Is there a gap in a chain of 3 species with biased exchange?

Each site of an infinite chain has the states |0⟩, |1⟩, |2⟩, and H = Σhᵢ, where hᵢ acts on 2 consecutive sites as P₁ + P₂ + P₃ + P₄, with orthogonal projectors on
P₁: |01⟩ − 4|10⟩
P₂: |02⟩ − 3|20⟩
P₃: 2|12⟩ − 3|21⟩
P₄: the span of |11⟩, |22⟩
Bound Δ, the infimum of the positive spectrum over all finite defects and domain walls between zero-energy states.

All bounds are rounded outwards (lower ones down, upper ones up). The percentage width comes from the printed bounds, as does the percentage after “at least”, which is rounded down.

The moves conserve the counts N(1) and N(2). Up to period 3, the repeating pattern on which no term acts is 0.

Upper bounds. H maps a finite defect in such patterns only to other shapes and positions of it, and any positive level among these is at least Δ (z is the Bloch phase per step, tried at ±1). A search of hundreds of defects for low levels gave these examples:
- …000 1 000… only hops, in steps of 1. On it 17H = 17 − 4z − 4z⁻¹. At z = 1 this is 9/17.
- …000 2 000… only hops, in steps of 1. On it 10H = 10 − 3z − 3z⁻¹. At z = 1 this is 2/5.

On 3 sites, h₁+h₂ splits the strings on which it acts into connected classes:
001 010 100: [[1,−4,0], [−4,17,−4], [0,−4,16]]/17, eigenvalues 0, 13/17, 21/17
002 020 200: [[1,−3,0], [−3,10,−3], [0,−3,9]]/10, eigenvalues 0, 7/10, 13/10
011 101 110: [[18,−4,0], [−4,17,−4], [0,−4,33]]/17, eigenvalues 13/17, 21/17, 2
012 021 102 120 201 210: [[810,−1020,−520,0,0,0], [−1020,1751,0,0,−663,0], [−520,0,2301,−663,0,0], [0,0,−663,2669,0,−1020], [0,−663,0,0,2119,−520], [0,0,0,−1020,−520,3610]]/2210, characteristic polynomial x(x − 2)(221x² − 442x + 203)², eigenvalues 0, 0.715 (×2), 1.29 (×2), 2
022 202 220: [[11,−3,0], [−3,10,−3], [0,−3,19]]/10, eigenvalues 7/10, 13/10, 2
111 (and 1 more with this spectrum): 2
112 121 211 (and 1 more with this spectrum): [[17,−6,0], [−6,13,−6], [0,−6,22]]/13, eigenvalues 7/13, 19/13, 2

A short certificate, checked exactly, is M = 0.6{h₁,h₂} + 0.4{h₂,h₃} + {h₁,h₃} + ΣᵢΣ_P aᵢ(P) Pᵢ ≥ 0, where h = ΣP:
projector | a₁, a₂, a₃ | 1 − Σa
P₁, P₂ | 0.2, 0.3, 0.11 | 0.39
P₃ | −0.4, 0.6, 0.41 | 0.39
P₄ | −0.3, 0.5, 0.41 | 0.39
The anticommutators have total weight 1 at each distance up to 2, as in H², and farther terms commute and have products ≥ 0. So the translates of M add up to at most H² − 0.39H, and Δ ≥ 0.39.

Lower bounds. Let εₘ be the least nonzero level of m consecutive terms with open ends. Terms more than 1 apart commute, so their products are ≥ 0, and ‖h‖ ≤ 1. Squaring the block and adding its translates, as Knabe did, then gives Δ ≥ (mεₘ − 1)/(m − 1). Gosset and Mozgunov's weights j(m + 1 − j) on the terms give (28/27)(ε₆ − 3/28) at m = 6. More flexibly, a semidefinite program makes Σᵢⱼhᵢhⱼ/(m − |i − j|) − γΣhᵢ/m + Y⊗1 − 1⊗Y ≥ 0 on the block, where Y acts on the excited states of m − 1 terms, within each class of strings that they connect. Over all translates Y cancels and only distant products are missing, so H² ≥ γH and Δ ≥ γ.
m | largest matrix | εₘ ≥ | in the class of | Knabe | Gosset–Mozgunov | unknowns in Y | γ | seconds
2 | 6 | 7/13 | 112 | 1/13 | 1/13 | 5 | 0.144 | 0.05
3 | 12 | 0.4624 | 0122 | 0.1936 | 0.225 | 47 | 0.399999 | 0.1
4 | 30 | 0.4338 | 00122 | 0.245 | 0.278 | – | not run | 0.04
5 | 90 | 0.4205 | 000122 | 0.275 | 0.303 | – | not run | 0.09
6 | 210 | 0.4133 | 0000122 | 0.295 | 0.317 | – | not run | 0.2

What mattered at m = 3. Each version of that inequality is limited by a worst block state (uncertified), whose products at distance 0, 1, … add up to about the best γ, in units of its energy. With Y = 0 it has 14, 50, 36% of its energy on successive terms, whereas Y forces equal shares.
version | % of its energy in the leading parts of h | products by distance | γ
Y = 0 | P₄: 51, P₃: 34, P₂: 15, the rest: <1 | 1.000, −0.807, 0.002 | 0.194
no products beyond distance 1 | P₄: 57, P₃: 43 | 1.000, −0.855 | 0.144
full | P₂: 100 | 1.000, −0.600, ≈0 | 0.399999

So 0.399999 ≤ Δ ≤ 2/5, a width of under 0.001% of the upper bound. The level ε₆ exceeds Δ by at least 3.3%.